The one-dimensional soft-Coulomb model of B⁺

Four electrons on a continuous line repel by w(r) = 1/√(r² + 1), in atomic units. A nucleus of charge 5 attracts each with v(x) = −5/√(x² + 1). E is the lowest singlet, and E′ the lowest triplet.

Bounds, including those on v and orbital energies, are rounded outwards (lower ones down, upper ones up). Gaps come from the printed numbers.

Cutting the line at ±13 with Neumann conditions can only lower E, and v ≥ −0.384 outside. With one, two, three or four electrons out there, their repulsion dropped and the rest bounded as below, the energy is at least −8.813 − 0.384 = −9.197, −7.372 − 2 × 0.384 = −8.140, −4.097 − 3 × 0.384 = −5.249 or −4 × 0.384 = −1.536. So a lower bound for |x| < 13 holds on the whole line, up to −9.197.

At the nucleus, v(0) = −5. Inside the cuts, orbitals 1 to 6 have energies of at least −4.097, −2.678, −1.845, −1.330, −0.997, −0.772. Dropping w gives E ≥ −2 × 4.097 − 2 × 2.678 = −13.550.

A preliminary trial state gives E ≤ −9.67. Bazley's inequality w ≥ P[P(w + c)⁻¹P]⁻¹P − c holds for any projection P and shift c > 0. If P keeps the orbital products with energy under the cutoff −9.67 + 6c, all others stay at or above −9.67, and a finite matrix gives the bound. Projected singly, the pairs in the orbitals (1,1,2,2), even or odd under exchange, would trade means for harmonic means:
pair | number | ⟨w⟩ | 1/⟨1/(w + 0.1)⟩ − 0.1
(1,1) even | 1 | 0.831 | 0.798
(1,2) odd | 3 | 0.688 − 0.087 ≈ 0.601 | 0.563
(1,2) even | 1 | 0.688 + 0.087 ≈ 0.775 | 0.725
(2,2) even | 1 | 0.648 | 0.563
First order is about −13.550 + 0.831 + 3 × 0.601 + 0.775 + 0.648 ≈ −9.493. The cutoff −9.07 keeps 98 singlets and gives −9.693. The best trial state's main configurations in the first eight orbitals have these uncertified weights.
orbitals | energy | in that matrix's lowest state | in the best trial state
(1,1,2,2) | −2 × 4.097 − 2 × 2.678 = −13.550 | 0.8445 | 0.8389
(1,1,2,4) | −2 × 4.097 − 2.678 − 1.330 = −12.202 | 0.1241 | 0.1280
(1,1,3,3) | −2 × 4.097 − 2 × 1.845 = −11.884 | 0.0145 | 0.0147
(1,2,2,3) | −4.097 − 2 × 2.678 − 1.845 = −11.298 | 0.0139 | 0.0146
(1,1,4,4) | −2 × 4.097 − 2 × 1.330 = −10.854 | 0.0013 | 0.0015
(1,1,2,6) | −2 × 4.097 − 2.678 − 0.772 = −11.644 | 0.0004 | 0.0005
(1,2,3,4) | −4.097 − 2.678 − 1.845 − 1.330 = −9.950 | 0.0003 | 0.0004
all others | – | 0.0010 | 0.0014

Rayleigh–Ritz with walls at ±13 gives upper bounds, and gaps are relative to w's effect, 3.88.
c | cutoff | Neumann states | lower | upper | gap | time
0.1 | −9.07 | 98 | −9.693 | −9.672 | 0.54% | 0.15 s
0.3 | −7.87 | 256 | −9.6817 | −9.6735 | 0.21% | 0.27 s
0.7 | −5.47 | 1270 | −9.6762 | −9.6742 | 0.052% | 1.6 s
So −9.6762 ≤ E ≤ −9.6742. Removing electrons in turn (the least spin is lowest, by Lieb–Mattis) leaves B²⁺ in [−8.81153, −8.81097], costing 0.86267 to 0.86523, then B³⁺ in [−7.37108, −7.37107], costing 1.43989 to 1.44046, then B⁴⁺ in [−4.09657, −4.09656], costing 3.27450 to 3.27452.

The same method encloses the other state.
state | bound without w (inside the cuts) | main orbitals and weight | lower | upper | minus E
lowest triplet | −12.717 | (1,1,2,3), 73% | −9.3378 | −9.3341 | [0.3364, 0.3421]

Heavier nuclei give:
nuclear charge | E | E′ − E
6 | [−12.7142, −12.7117] | [0.5237, 0.5306]
7 | [−15.8496, −15.8467] | [0.7023, 0.7080]
9 | [−22.3180, −22.3163] | [1.0290, 1.0323]